Choosing operators to bound an electron attachment energy: two C–H σ bonds and one lone pair of 1,2-dioxetane

1,2-dioxetane (C₂H₄O₂, SMILES C1COO1, with its heavy atoms numbered from the left). Bond lengths in Å: C1–H5, C1–H6 1.09. We keep 6 electrons in 5 atom-centred combinations of RHF/6-31G* orbitals, and freeze the other 26. They are 1 = sp(C1→H5), 2 = s(H5), 3 = sp(C1→H6), 4 = s(H6), 5 = p(O4).

Let a_p and b_p remove an up and a down electron from orbital p, and E_pq = a_p†a_q + b_p†b_q. Then H = Σ h_pq E_pq + ½ Σ (pq|rs) (E_pq E_rs − δ_qr E_ps) is defined by these rounded integrals, with h_pq = h_qp and (pq|rs) = (qp|rs) = (rs|pq). Any others are set to zero. That can drop small repulsion integrals. With that and the rounding, this H is only a model of the active space. Energies are in millihartree.
h11 = −2657, h22 = −2021, h33 = −2657, h44 = −2021, h55 = −2438, h12 = −409, h13 = −104, h14 = −63, h15 = −63, h23 = −63, h24 = −36, h25 = 16, h34 = −409, h35 = 63, h45 = −16
(11|11) = 818, (11|22) = 501, (11|33) = 655, (11|44) = 376, (11|55) = 323, (22|22) = 814, (22|33) = 376, (22|44) = 261, (22|55) = 239, (33|33) = 818, (33|44) = 501, (33|55) = 323, (44|44) = 814, (44|55) = 239, (55|55) = 806
(12|12) = 15, (13|13) = 65, (14|14) = 6, (15|15) = 2, (23|23) = 6, (34|34) = 15, (35|35) = 2
(11|12) = 6, (11|13) = 25, (11|14) = 21, (11|15) = −15, (11|23) = 6, (11|24) = −5, (11|34) = −22, (11|35) = 6, (22|12) = 27, (22|13) = 21, (22|14) = 14, (22|15) = −7, (22|23) = −21, (22|24) = −7, (22|25) = 2, (22|34) = −8, (33|12) = −22, (33|13) = 25, (33|14) = 6, (33|15) = −6, (33|23) = 21, (33|24) = −5, (33|34) = 6, (33|35) = 15, (44|12) = −8, (44|13) = 21, (44|14) = −21, (44|23) = 14, (44|24) = −7, (44|34) = 27, (44|35) = 7, (44|45) = −2, (55|12) = −5, (55|13) = −21, (55|14) = 6, (55|15) = −2, (55|23) = 6, (55|25) = 4, (55|34) = −5, (55|35) = 2, (55|45) = −4
(12|13) = 6, (12|23) = −3, (13|14) = −6, (13|15) = −2, (13|23) = −6, (13|34) = 6, (13|35) = 2, (14|34) = −3

Let E₁ be the lowest energy of this finite-basis H for 6 electrons with total spin 0 (sector 1), and E₂ that for 7 electrons with total spin 1/2 (sector 2), in the same orbitals. To bound E₂ − E₁ we need both energies from both sides. ⟨H⟩ is linear in the moments γ_pq = ⟨E_pq⟩ and Γ(pq|rs) = ⟨E_pq E_rs⟩ − δ_qr γ_ps, the spin-free one- and two-electron reduced density matrices (RDMs). As H is real, we can take the state to be real, with γ_pq = γ_qp and Γ(pq|rs) = Γ(rs|pq) = Γ(qp|sr). Minimizing ⟨H⟩ over all values of the moments that meet a chosen set of necessary conditions is a semidefinite program, and gives a lower bound (the variational 2-RDM method, or bootstrap).

Our operators are the excitations E_pq, the triplet excitations M_pq = √6 b_p†a_q, the singlet pairs S_pq = b_q a_p + b_p a_q, the triplet pairs T_pq = √6 a_q a_p, the hole pairs S† and T†, and c_p = √2 a_p and c†. The square roots only clear fractions. Averaging a state over all directions of its spin leaves γ and Γ unchanged, so we always do so, for trial states too. Then γ and Γ determine the averages of our operators' products. Normal ordering gives
⟨S_pq†S_rs⟩ = Γ(pr|qs) + Γ(ps|qr)
⟨T_pq†T_rs⟩ = Γ(pr|qs) − Γ(ps|qr)
For holes, add 2δ_pq w_rs + 2δ_rs w_pq − δ_ps w_rq − δ_rq w_ps to each Γ(pq|rs), where w = δ − γ.

The N-representability conditions that we impose are:
- Sum rules, two for the number of electrons and one for the total spin: in sector 1, Σ γ_pp = 6, Σ_r Γ(pq|rr) = 5γ_pq and Σ_r Γ(pr|rq) = −γ_pq, and in sector 2, Σ γ_pp = 7, Σ_r Γ(pq|rr) = 6γ_pq and Σ Γ(pq|qp) = −12.
- Box bounds: 0 ≤ γ_pp ≤ 2, 0 ≤ Γ(pp|qq) ≤ 4, and any other γ is within ±1 and Γ within ±2.
- ⟨A†A⟩ ≥ 0 for each single operator A above.
- The square O†O has ⟨O†O⟩ ≥ 0 for every real combination O of the operators in a chosen basis, so that their moment matrix ⟨A†B⟩ is positive semidefinite. It has a block for each type of operator, and the constant 1 counts as type E. Complete blocks give the P (S, T), Q (S†, T†) and G (E, M) conditions.

This H is small enough to diagonalize, so we do that first. To make a trial state for each sector, we take the main kets of its exact lowest state, and optimize and round their amplitudes. Each trial state, which we don't normalize, gives an upper bound. In its kets, pq creates the singlet pair a_p†b_q† + a_q†b_p†, pp creates a_p†b_p†, and a lone p creates a_p†.
ψ₁ = 200|12 34 55⟩ + 187|11 34 55⟩ + 187|12 33 55⟩ + 167|11 33 55⟩ + 146|11 44 55⟩ + 146|22 33 55⟩ + 143|12 44 55⟩ + 143|22 34 55⟩ + 96|22 44 55⟩ − 25|11 25 34⟩ + 25|12 33 45⟩ − 22|11 25 33⟩ + 22|11 33 45⟩ − 20|11 25 44⟩ − 19|12 35 44⟩ + 19|15 22 34⟩ + 19|22 33 45⟩ − 18|11 35 44⟩ + 18|15 22 33⟩ + 14|15 22 44⟩ − 14|22 35 44⟩ + 7|13 24 55⟩ − 5|11 22 55⟩ − 5|33 44 55⟩ − 4|13 22 55⟩ − 4|13 44 55⟩ − 3|11 24 55⟩ − 3|14 22 55⟩ − 3|23 44 55⟩ − 3|24 33 55⟩ + 2|11 23 44⟩ − 2|11 24 33⟩
Its energy is U₁ ≈ −9998.873, and its correlation energy, counted from the determinant of its most occupied natural orbitals, is 31. The orbitals hold 1.11, 0.90, 1.11, 0.90 and 1.97 electrons, each rounded separately.

ψ₂ = 100|11 34 55 2⟩ + 100|12 33 55 4⟩ + 92|11 44 55 2⟩ + 92|22 33 55 4⟩ − 88|12 44 55 3⟩ − 88|22 34 55 1⟩ + 78|11 33 55 2⟩ + 78|11 33 55 4⟩ − 73|11 44 55 3⟩ − 73|22 33 55 1⟩ − 70|22 44 55 1⟩ − 70|22 44 55 3⟩ − 21|11 25 33 4⟩ − 19|11 35 44 2⟩ + 19|15 22 33 4⟩ − 17|15 22 44 3⟩ − 10|11 23 44 5⟩ − 10|11 24 33 5⟩ + 10|14 22 33 5⟩ + 9|11 22 34 5⟩ − 9|11 22 55 4⟩ − 9|12 33 44 5⟩ − 9|13 22 44 5⟩ − 9|33 44 55 2⟩ + 8|11 22 44 5⟩ − 8|22 33 44 5⟩ + 7|11 22 33 5⟩ − 7|11 33 44 5⟩ − 6|11 22 55 3⟩ − 6|33 44 55 1⟩ − 5|13 22 55 4⟩ − 5|13 44 55 2⟩
Its energy is U₂ ≈ −9406.002, and its correlation energy, counted from the determinant of its most occupied natural orbitals, is 22. The orbitals hold 1.28, 1.23, 1.28, 1.23 and 1.98 electrons. We also solve each sector with complete blocks beforehand, and use those bounds and the exact energies to decide when to stop.

Each sector's gap is its U minus its lower bound, a gain is a rise of that bound, and the window on E₂ − E₁ is the sum of the two gaps. We use one basis for both sectors. We start with these operators in the basis:
Complete blocks: E, M
The bounds are then −10004.45 and −9448.3.

At each step we look for single operators or groups of up to three that would rule out either sector's minimizer, and shortlist them by cheap estimates that use the trial states. We try each candidate by solving both sectors again, and keep the one that narrows the window most per operator. Those that we show or work through are picked afterwards: the winner, the best for each sector alone, and a sample that favours the better ones. We give each with the lowest eigenvalue that its block would have at each sector's minimizer. It can gain only where that is negative. Choices are made before rounding, and ties or very near ties are broken arbitrarily. Gains, losses and computed bounds follow from the rounded gaps, so a very small gain or loss shows as zero. Moments, matrix entries, weights and other diagnostics are each rounded from unrounded values, so they can disagree in the last digits, or show as zero when small. Numbers are computed in floating point unless they are called proved. Proved bounds are rounded outwards, and their differences come from the printed numbers. By the minimizer we mean the optimal moments, taken near their analytic centre if they aren't unique.

The dual solution is a certificate: it writes ⟨H⟩ as the bound plus nonnegative terms, such as weighted squares. A term's slack is its value in ψ, so the slacks add up to the gap and show where the bound, or ψ, falls short. In a tight certificate, an operator's square can therefore have a large weight only if the operator nearly annihilates ψ. A certificate's split into squares isn't unique, so squares that we quote in different places can come from different splits.

Step 1. The gaps are 5.58 and 42.3. We try 18 candidates, and show 5.
The minimizer in sector 2 has Γ(33|34) = 0.55 (0.48 in ψ₂; coefficient 12 in ⟨H⟩, counting every term with this moment), Γ(34|34) = 0.11 (0.20 in ψ₂; coefficient 15 in ⟨H⟩), Γ(33|33) = 0.67 (0.78 in ψ₂), Γ(33|44) = 1.29, Γ(34|43) = −0.24, Γ(34|44) = 0.53 and Γ(44|44) = 0.58. For O = S34 − 0.6 S33 − 0.6 S44,
⟨O†O⟩ = [Γ(33|44) + Γ(34|43)] + 0.72Γ(33|33) + 0.72Γ(44|44) − 2.4Γ(33|34) − 2.4Γ(34|44) + 1.44Γ(34|34) = 1.05 + 0.48 + 0.42 − 1.32 − 1.27 + 0.16 = −0.48, against 0.055 in ψ₂.
add | eigenvalue in sector 1 | in sector 2 | gain in sector 1 | in sector 2
S33, S34, S44 | 0.0005 | −0.28 | 0.00 | 19.6
S11†, S33†, S34† | −0.028 | −0.14 | 2.22 | 5.5
S14†, S55† | −0.00017 | −0.00013 | 0.02 | 0.1
S23†, S55† | −0.00017 | −0.00013 | 0.02 | 0.1
S34†, S44† | 0.0004 | −0.020 | 0.00 | 2.8
We keep S33, S34 and S44. To see why S34 and S33 go together, note that S34|12 44 55 3⟩ = −0.5 S33|12 33 55 4⟩. These kets have amplitudes −88 and 100 in ψ₂, so they cancel in S34 − 0.44 S33. Its square averages to 0.54 in ψ₂, against 1.1 for S34 alone. The new certificate in sector 2 has S33 in the square of S34 − 0.68 S44 − 0.53 S33, with weight 59.

Step 2. The gaps are 5.58 and 22.69. We try 18 candidates, and show 8.
Sector 2. Terms with most slack, taking at most one from each block: the square of E22 − 0.86 E44 − 0.73 E34 − 1.36 + … with weight 141 has 6; the square of M21 − 0.97 M12 + 0.86 M11 − 0.71 M22 + … with weight 24 has 2.8.
The minimizer in sector 2 has Γ(34|34) = 0.14 (0.20 in ψ₂; coefficient 15 in ⟨H⟩) and Γ(44|44) = 0.61 (0.65 in ψ₂). For A = S34, B = S44, C = S33 and D = S45,
⟨A†A⟩ = Γ(33|44) + Γ(34|43) = 1.1622
⟨A†B⟩ = 2Γ(34|44) = 0.9728, ⟨B†B⟩ = 2Γ(44|44) = 1.2118
⟨A†C⟩ = 2Γ(33|34) = 0.9473, ⟨B†C⟩ = 2Γ(34|34) = 0.2832, ⟨C†C⟩ = 2Γ(33|33) = 1.426
⟨A†D⟩ = Γ(34|45) + Γ(35|44) = −0.011, ⟨B†D⟩ = 2Γ(44|45) = 0.153, ⟨C†D⟩ = 2Γ(34|35) = −0.063, ⟨D†D⟩ = Γ(44|55) + Γ(45|54) = 1.23
So O = A − 0.7B − 0.5C + 0.07D has ⟨O†O⟩ = −0.0046, against 0.034 in ψ₂.
add | eigenvalue 1 | eigenvalue 2 | gain 1 | gain 2
S11 | −0.027 | −0.073 | 2.06 | 3.59
S11, S12 | −0.045 | −0.17 | 2.13 | 4.33
S14 | 0.0005 | −0.0042 | 0.00 | 0.31
S22 | −0.034 | −0.021 | 2.12 | 0.56
S45 | 0.0004 | −0.0032 | 0.00 | 0.25
S11†, S12†, S33† | −0.028 | −0.072 | 2.22 | 2.01
S11†, S13†, S33† | 0.38 | −0.084 | 0.00 | 2.25
S34†, S44† | 0.0004 | −0.040 | 0.00 | 3.77
We keep S11, which takes a singlet pair from sp(C1→H5). The new certificate in sector 2 has S11 in the square of S34 − 0.67 S44 − 0.53 S33 − 0.14 S11, with weight 54, and its cross terms with S11 supply 16 of the coefficient 65 of Γ(13|13) in ⟨H⟩.

Step 3. The gaps are 3.52 and 19.10. We try 18 candidates, and show 11.
Sector 2. Slack in each block or other part of the certificate, leaving out any that rounds to zero: single operators 1.3, E 10.6, M 4.5, S 2.7.
Sector 2. The off-diagonal moments that lower the minimizer's energy most, relative to ψ₂, are γ23 = −0.203 (−0.235 in ψ₂; coefficient −126 in ⟨H⟩), Γ(13|13) = −0.09 (−0.03 in ψ₂; coefficient 65 in ⟨H⟩), Γ(13|22) = 0.22 (0.31 in ψ₂; coefficient 42 in ⟨H⟩) and Γ(13|44) = 0.22 (0.31 in ψ₂; coefficient 42 in ⟨H⟩).
The minimizer in sector 2 has Γ(44|44) = 0.61 (0.65 in ψ₂) and γ44 = 1.240 (1.231 in ψ₂). For A = S44†, B = S34† and C = S13†,
⟨A†A⟩ = 4 − 4γ44 + 2Γ(44|44) = 0.270
⟨A†B⟩ = −2γ34 + 2Γ(34|44) = −0.449, ⟨B†B⟩ = 2 − γ33 − γ44 + Γ(33|44) + Γ(34|43) = 0.63
⟨A†C⟩ = 2Γ(14|34) = −0.19, ⟨B†C⟩ = −γ14 + Γ(13|34) + Γ(14|33) = 0.19, ⟨C†C⟩ = 2 − γ11 − γ33 + Γ(11|33) + Γ(13|31) = 0.14
So O = A + 0.5B + 0.4C has ⟨O†O⟩ = −0.075, against 0.024 in ψ₂.
add | eigenvalue 1 | eigenvalue 2 | gain 1 | gain 2
S12 | −0.0025 | −0.039 | 0.07 | 0.74
S12, S22 | −0.031 | −0.12 | 0.81 | 1.44
S13 | −0.00021 | −0.00013 | 0.03 | 0.01
S14 | −0.00049 | −0.0018 | 0.08 | 0.11
S15 | −0.0014 | −0.000014 | 0.10 | 0.00
S24 | −0.00045 | −0.0010 | 0.07 | 0.06
S25 | −0.0010 | −0.0044 | 0.07 | 0.23
S35 | −0.00059 | −0.0035 | 0.09 | 0.24
S55 | −0.00018 | −0.000002 | 0.02 | 0.00
S13†, S34†, S44† | −0.000087 | −0.052 | 0.00 | 5.11
S34†, S44† | −0.000080 | −0.033 | 0.00 | 3.27
We keep S13†, S34† and S44†. The operator S34† + S44† puts an electron into the bonding combination of sp(C1→H6) and s(H6), φ3 + φ4 (where φ_p is orbital p), which already holds 1.99 electrons. So its square averages to only 0.022 in ψ₂, against 0.57 for S34† alone. The new certificate in sector 2 has S34† in the square of S44† + 0.71 S34† + 0.16 S13†, with weight 160, and its cross terms with S34† supply −454 of the coefficient −818 of γ34 in ⟨H⟩.

Step 4. The gaps are 3.52 and 13.99. We try 23 candidates, and show 6.
Sector 1. Terms with most slack: the square of E31 + 0.57 E41 + 0.57 E13 − 0.87 + … with weight 73 has 1.1; the square of S34 − 0.73 S44 − 0.5 S33 − 0.07 S11 with weight 106 has 0.5; the square of M44 + 0.93 M33 − 0.51 M43 − 0.49 M11 + … with weight 43 has 0.42.
The minimizer in sector 1 has Γ(14|14) = −0.034 (−0.006 in ψ₁; coefficient 6 in ⟨H⟩) and Γ(44|44) = 0.312 (0.320 in ψ₁). For A = S44†, B = S34† and C = S11†,
⟨A†A⟩ = 4 − 4γ44 + 2Γ(44|44) = 1.018
⟨A†B⟩ = −2γ34 + 2Γ(34|44) = −1.0861, ⟨B†B⟩ = 2 − γ33 − γ44 + Γ(33|44) + Γ(34|43) = 1.159
⟨A†C⟩ = 2Γ(14|14) = −0.068, ⟨B†C⟩ = 2Γ(13|14) = −0.027, ⟨C†C⟩ = 4 − 4γ11 + 2Γ(11|11) = 0.61
So O = A + 0.9B + 0.15C has ⟨O†O⟩ = −0.012, against 0.016 in ψ₁.
add | eigenvalue 1 | eigenvalue 2 | gain 1 | gain 2
S25 | −0.0010 | −0.0048 | 0.07 | 0.29
S11† | −0.0077 | −0.023 | 0.48 | 0.36
S11†, S33† | −0.017 | −0.061 | 1.01 | 2.31
S12† | −0.0064 | −0.011 | 0.42 | 0.27
S14† | −0.000006 | −0.0018 | 0.00 | 0.05
S22† | −0.0093 | −0.034 | 0.68 | 0.32
We keep S11† and S33†. The new certificate in sector 2 has S11† in the square of S33† + 0.68 S13† + 0.49 S11† − 0.37 S44† + …, with weight 31, and its cross terms with S11† supply −42 of the coefficient −208 of γ13 in ⟨H⟩.

Step 5. The gaps are 2.513 and 11.68. We try 24 candidates, and show 9.
The minimizer in sector 2 has Γ(22|22) = 0.632 (0.651 in ψ₂) and γ22 = 1.237 (1.231 in ψ₂). For A = S22† and B = S12†,
⟨A†A⟩ = 4 − 4γ22 + 2Γ(22|22) = 0.315
⟨A†B⟩ = −2γ12 + 2Γ(12|22) = −0.449, ⟨B†B⟩ = 2 − γ11 − γ22 + Γ(11|22) + Γ(12|21) = 0.597
So O = A + 0.7B has ⟨O†O⟩ = −0.021, against 0.0082 in ψ₂.
add | eigenvalue 1 | eigenvalue 2 | gain 1 | gain 2
S12 | −0.0014 | −0.035 | 0.034 | 1.06
S12, S22 | −0.013 | −0.081 | 0.210 | 1.07
S14 | −0.00045 | −0.0059 | 0.051 | 0.45
S15 | −0.00073 | −0.00026 | 0.050 | 0.02
S23 | −0.00024 | −0.000063 | 0.027 | 0.01
S12†, S22† | −0.015 | −0.027 | 0.479 | 2.55
S24† | −0.00010 | −0.0053 | 0.011 | 0.23
S25† | −0.0024 | −0.0057 | 0.059 | 0.08
S55† | −0.0014 | −0.0029 | 0.029 | 0.02
We keep S12† and S22†. The operator S12† + S22† puts an electron into the bonding combination of sp(C1→H5) and s(H5), φ1 + φ2, which already holds 1.99 electrons. So its square averages to only 0.022 in ψ₂, against 0.57 for S12† alone. The new certificate in sector 2 has S12† in the square of S22† + 0.81 S12† + 0.1 S13† + 0.07 S11† + …, with weight 142, and its cross terms with S12† supply −495 of the coefficient −818 of γ12 in ⟨H⟩.

Step 6. The gaps are 2.034 and 9.13. We try 24 candidates, and show 7.
Sector 1. Terms with most slack: the square of E31 + 0.96 E13 + 0.56 E11 − 1.96 + … with weight 27 has 0.5; the square of M33 − 0.97 M11 + 0.58 M44 − 0.41 M21 + … with weight 49 has 0.31; the square of S34† + 0.98 S33† + 0.6 S11† + 0.44 S12† + … with weight 47 has 0.13.
The minimizer in sector 2 has γ33 = 1.289 (1.280 in ψ₂) and γ23 = −0.208 (−0.235 in ψ₂; coefficient −126 in ⟨H⟩). For A = T34† and B = T24†,
⟨A†A⟩ = 6 − 3γ33 − 3γ44 + Γ(33|44) − Γ(34|43) = 0
⟨A†B⟩ = −3γ23 + Γ(23|44) − Γ(24|43) = −0.107, ⟨B†B⟩ = 6 − 3γ22 − 3γ44 + Γ(22|44) − Γ(24|42) = 0.78
So O = A + 0.1B has ⟨O†O⟩ = −0.014, against 0.0023 in ψ₂.
add | eigenvalue 1 | eigenvalue 2 | gain 1 | gain 2
S12 | −0.0075 | −0.018 | 0.321 | 0.81
S12, S22 | −0.018 | −0.066 | 0.591 | 1.31
S14 | −0.00026 | −0.0047 | 0.021 | 0.38
S15 | −0.00048 | −0.00054 | 0.027 | 0.04
S45 | −0.000080 | −0.0044 | 0.005 | 0.37
S24† | −0.00026 | −0.011 | 0.011 | 0.60
T24†, T34† | 0.0005 | −0.014 | 0.000 | 1.82
We keep S12, which takes a singlet pair from sp(C1→H5) and s(H5).

Step 7. The gaps are 1.713 and 8.32. We try 20 candidates, and show 5.
Sector 2. Slack by part: single operators 1.1, E 3.0, M 2.5, S 1.2, S† 0.5.
Sector 2. Terms with most slack: the square of E22 + 0.58 E12 − 0.55 E21 − 0.48 E51 + … with weight 124 has 1.4; the square of S34 − 0.63 S44 − 0.47 S33 − 0.12 S11 + … with weight 63 has 1.2; the square of M12 + 0.88 M22 − 0.61 M52 − 0.57 M11 + … with weight 39 has 0.8.
Sector 2. Off the diagonal, the energy is lowered most by γ23 = −0.208 (−0.235 in ψ₂; coefficient −126 in ⟨H⟩), Γ(13|22) = 0.24 (0.31 in ψ₂; coefficient 42 in ⟨H⟩), Γ(13|44) = 0.25 (0.31 in ψ₂; coefficient 42 in ⟨H⟩) and Γ(13|13) = −0.056 (−0.028 in ψ₂; coefficient 65 in ⟨H⟩).
The minimizer in sector 2 has γ33 = 1.287 (1.280 in ψ₂) and γ23 = −0.208 (−0.235 in ψ₂; coefficient −126 in ⟨H⟩). For A = T34† and B = T24†,
⟨A†A⟩ = 6 − 3γ33 − 3γ44 + Γ(33|44) − Γ(34|43) = 0
⟨A†B⟩ = −3γ23 + Γ(23|44) − Γ(24|43) = −0.100, ⟨B†B⟩ = 6 − 3γ22 − 3γ44 + Γ(22|44) − Γ(24|42) = 0.78
So O = A + 0.1B has ⟨O†O⟩ = −0.012, against 0.0023 in ψ₂.
add | eigenvalue 1 | eigenvalue 2 | gain 1 | gain 2
S13 | −0.000064 | −0.0018 | 0.005 | 0.10
S22 | −0.010 | −0.019 | 0.270 | 0.50
S23† | −0.00017 | −0.010 | 0.008 | 0.67
S55† | −0.0027 | −0.0026 | 0.039 | 0.04
T24†, T34† | 0.0002 | −0.013 | 0.000 | 1.65
We keep T24† and T34†. The new certificate in sector 2 has T24† in the square of T34† + 0.06 T24†, with weight 261, and its cross terms with T24† supply −96 of the coefficient −126 of γ23 in ⟨H⟩.

Step 8. The gaps are 1.713 and 6.67. We try 21 candidates, and show 7.
Sector 1. Slack by part: single operators 0.02, E 0.78, M 0.53, S 0.18, S† 0.20.
The minimizer in sector 2 has γ33 = 1.313 (1.280 in ψ₂) and Γ(12|21) = −0.15 (−0.23 in ψ₂; coefficient 15 in ⟨H⟩). For A = T12† and B = T34†,
⟨A†A⟩ = 6 − 3γ11 − 3γ22 + Γ(11|22) − Γ(12|21) = 0
⟨A†B⟩ = Γ(13|24) − Γ(14|23) = −0.013, ⟨B†B⟩ = 6 − 3γ33 − 3γ44 + Γ(33|44) − Γ(34|43) = 0.003
So O = A + 0.9B has ⟨O†O⟩ = −0.021, against 0.0023 in ψ₂.
add | eigenvalue 1 | eigenvalue 2 | gain 1 | gain 2
S15, S22, S25 | −0.010 | −0.026 | 0.297 | 0.84
S22 | −0.010 | −0.014 | 0.270 | 0.18
S25 | −0.0050 | −0.0043 | 0.176 | 0.29
S14† | −0.00019 | −0.0068 | 0.008 | 0.34
S15† | −0.0022 | −0.0059 | 0.050 | 0.11
T12† | −0.0037 | −0.014 | 0.171 | 0.85
T13† | 0.0001 | −0.0044 | 0.000 | 0.32
We keep T12†, which puts a triplet pair into sp(C1→H5) and s(H5).

Step 9. The gaps are 1.542 and 5.82. We try 24 candidates, and show 11.
The minimizer in sector 2 has γ33 = 1.303 (1.280 in ψ₂). For A = T34†, B = T35† and C = T24†,
⟨A†A⟩ = 6 − 3γ33 − 3γ44 + Γ(33|44) − Γ(34|43) = 0.003
⟨A†B⟩ = −3γ45 + Γ(33|45) − Γ(34|53) = −0.0001, ⟨B†B⟩ = 6 − 3γ33 − 3γ55 + Γ(33|55) − Γ(35|53) = 0.008
⟨A†C⟩ = −3γ23 + Γ(23|44) − Γ(24|43) = −0.052, ⟨B†C⟩ = Γ(23|45) − Γ(25|43) = 0.084, ⟨C†C⟩ = 6 − 3γ22 − 3γ44 + Γ(22|44) − Γ(24|42) = 0.82
So O = A − B + 0.2C has ⟨O†O⟩ = −0.010, against 0.0026 in ψ₂.
add | eigenvalue 1 | eigenvalue 2 | gain 1 | gain 2
S14 | −0.00048 | −0.0029 | 0.034 | 0.21
S15 | −0.0062 | −0.00066 | 0.231 | 0.04
S22 | −0.012 | −0.018 | 0.209 | 0.48
S23 | −0.00015 | −0.0030 | 0.010 | 0.17
S24 | −0.00046 | −0.0011 | 0.032 | 0.08
S25 | −0.0051 | −0.0038 | 0.193 | 0.27
S15† | −0.0020 | −0.0049 | 0.047 | 0.10
S24† | −0.00022 | −0.010 | 0.006 | 0.45
T14† | −0.000062 | −0.0085 | 0.004 | 0.58
T15†, T23†, T25† | −0.00080 | −0.0068 | 0.031 | 0.48
T35† | −0.000089 | −0.0054 | 0.001 | 0.25
We keep S22, which takes a singlet pair from s(H5).

Step 10. The gaps are 1.333 and 5.34. We try 23 candidates, and show 7.
Sector 2. Slack by part: E 1.7, M 1.6, S 1.3, S† 0.3, T† 0.4.
Sector 2. Terms with most slack: the square of S12 − 0.99 S34 − 0.69 S22 + 0.69 S44 + … with weight 15 has 0.9; the square of E11 + 0.85 E33 + 0.71 E21 − 0.98 + … with weight 87 has 0.8; the square of M12 + 0.86 M22 + 0.86 M34 + 0.75 M44 + … with weight 29 has 0.5.
The minimizer in sector 2 has γ24 = 0.250 (0.264 in ψ₂; coefficient −72 in ⟨H⟩) and γ14 = −0.223 (−0.235 in ψ₂; coefficient −126 in ⟨H⟩). For A = T12†, B = T14† and C = T24†,
⟨A†A⟩ = 6 − 3γ11 − 3γ22 + Γ(11|22) − Γ(12|21) = 0.004
⟨A†B⟩ = −3γ24 + Γ(11|24) − Γ(12|41) = −0.038, ⟨B†B⟩ = 6 − 3γ11 − 3γ44 + Γ(11|44) − Γ(14|41) = 0.761
⟨A†C⟩ = 3γ14 + Γ(12|24) − Γ(14|22) = 0.054, ⟨B†C⟩ = −3γ12 + Γ(12|44) − Γ(14|42) = −0.781, ⟨C†C⟩ = 6 − 3γ22 − 3γ44 + Γ(22|44) − Γ(24|42) = 0.822
So O = A − 0.5B − 0.5C has ⟨O†O⟩ = −0.0068, against 0.0082 in ψ₂.
add | eigenvalue 1 | eigenvalue 2 | gain 1 | gain 2
S13 | −0.00022 | −0.0025 | 0.011 | 0.15
S15 | −0.0040 | −0.0014 | 0.080 | 0.06
S23 | −0.00040 | −0.0045 | 0.020 | 0.25
S35, S45 | −0.0040 | −0.014 | 0.083 | 0.64
S24† | −0.00020 | −0.010 | 0.007 | 0.48
T14† | −0.00012 | −0.0073 | 0.007 | 0.53
T23† | −0.00012 | −0.0073 | 0.007 | 0.53
We keep T14†, which puts a triplet pair into sp(C1→H5) and s(H6). The operator T14† + T24† puts an electron into the bonding combination of sp(C1→H5) and s(H5), φ1 + φ2, which already holds 1.99 electrons. So its square averages to only 0.021 in ψ₂, against 0.76 for T14† alone. The new certificate in sector 2 has T14† in the square of T12† − 0.68 T34† − 0.28 T24† − 0.19 T14†, with weight 146, and its cross terms with T14† supply −112 of the coefficient −208 of γ13 in ⟨H⟩.

Step 11. The gaps are 1.326 and 4.81. We try 21 candidates, and show 10.
The minimizer in sector 1 has Γ(14|23) = 0.016 (0.009 in ψ₁; coefficient 0 in ⟨H⟩) and Γ(33|45) = 0.198 (0.190 in ψ₁; coefficient 0 in ⟨H⟩). For A = T12†, B = T35†, C = T34† and D = T23†,
⟨A†A⟩ = 6 − 3γ11 − 3γ22 + Γ(11|22) − Γ(12|21) = 0.00043
⟨A†B⟩ = Γ(13|25) − Γ(15|23) = 0.00123, ⟨B†B⟩ = 6 − 3γ33 − 3γ55 + Γ(33|55) − Γ(35|53) = 0.0213
⟨A†C⟩ = Γ(13|24) − Γ(14|23) = −0.00046, ⟨B†C⟩ = −3γ45 + Γ(33|45) − Γ(34|53) = −0.00059, ⟨C†C⟩ = 6 − 3γ33 − 3γ44 + Γ(33|44) − Γ(34|43) = 0.0006
⟨A†D⟩ = 3γ13 + Γ(12|23) − Γ(13|22) = −0.0040, ⟨B†D⟩ = 3γ25 + Γ(23|35) − Γ(25|33) = −0.1745, ⟨C†D⟩ = 3γ24 + Γ(23|34) − Γ(24|33) = 0.0076, ⟨D†D⟩ = 6 − 3γ22 − 3γ33 + Γ(22|33) − Γ(23|32) = 1.475
So O = A − 0.8B + 0.7C − 0.1D has ⟨O†O⟩ = −0.0010, against 0.00091 in ψ₁.
add | eigenvalue 1 | eigenvalue 2 | gain 1 | gain 2
S15, S25 | −0.0039 | −0.013 | 0.080 | 0.57
S24 | −0.00052 | −0.0023 | 0.026 | 0.14
S25 | −0.0030 | −0.0056 | 0.049 | 0.24
S35 | −0.0040 | −0.0013 | 0.080 | 0.06
S35, S45 | −0.0040 | −0.013 | 0.083 | 0.59
S14† | −0.00015 | −0.0039 | 0.005 | 0.24
S23† | −0.00011 | −0.0036 | 0.004 | 0.16
S24† | −0.00018 | −0.0076 | 0.007 | 0.33
T23†, T35† | −0.00061 | −0.0058 | 0.019 | 0.19
T35† | −0.00015 | −0.0031 | 0.001 | 0.09
We keep S35 and S45. The new certificate in sector 2 has S35 in the square of S34 − 0.67 S44 − 0.44 S12 − 0.42 S33 − 0.11 S35 + …, with weight 29, and its cross terms with S35 supply 5.6 of the coefficient 30 of Γ(33|35) in ⟨H⟩.

With 19 operators added, the gaps are 1.243 and 4.22. We stop here to keep the program small. Complete blocks would leave 1.030 and 3.12. This is what each of the earlier choices is now worth:
operators | loss in sector 1 if removed | in sector 2
S33, S34, S44 | 0.692 | 2.55
S11 | 0.308 | 1.82
S13†, S34†, S44† | 0.798 | 5.01
S11†, S33† | 0.735 | 0.70
S12†, S22† | 0.723 | 2.69
S12 | 0.557 | 0.49
T24†, T34† | 0.173 | 2.15
T12† | 0.173 | 1.40
S22 | 0.221 | 0.23
T14† | 0.007 | 0.48

The sum-of-squares certificate for the conditions that we chose, rounded to rational numbers and verified in exact arithmetic, proves E₁ ≥ −10000.117. These are some of its main squares:
weight | operator | slack
283 | E33 − 0.49 E34 + 0.39 E43 − 0.49 + … | 0.16
278 | E11 − 0.49 E12 − 0.42 E44 − 0.53 + … | 0.16
165 | E22 − 0.84 E44 + 0.48 E12 − 0.42 E34 + … | 0.15
65 | M33 − 0.64 M34 + 0.51 M43 − 0.35 M11 + … | 0.15
The operator E33 − 1.1 E34 takes an electron from the antibonding combination of sp(C1→H6) and s(H6), φ3 − 1.1φ4, which holds only 0.03 electrons. So its square averages to only 0.070 in ψ₁, against 1.6 for E33 alone.

The sum-of-squares certificate for the conditions that we chose, rounded to rational numbers and verified in exact arithmetic, proves E₂ ≥ −9410.23. These are some of its main squares:
weight | operator | slack
152 | S44† + 0.85 S34† + 0.08 S33† + 0.04 S13† + … | 0.12
135 | S22† + 0.74 S12† + 0.15 S13† − 0.04 S34† + … | 0.14
123 | E11 + 0.73 E21 − 0.62 E12 − 1.13 + … | 0.52
60 | M12 + 0.85 M22 − 0.29 M21 − 0.27 M11 + … | 0.40
The operator S44† + S34† puts an electron into the bonding combination of s(H6) and sp(C1→H6), φ4 + φ3, which already holds 1.99 electrons. So its square averages to only 0.022 in ψ₂, against 0.38 for S44† alone.

With the trial states, we have proved −10000.12 ≤ E₁ ≤ −9998.87 and −9410.23 ≤ E₂ ≤ −9406.00, and so 588.64 ≤ E₂ − E₁ ≤ 594.12. In particular, sector 1 is the lower. This holds for this rounded H, and is not a bound for the real molecule. Our earlier diagonalization gave E₂ − E₁ ≈ 592.72.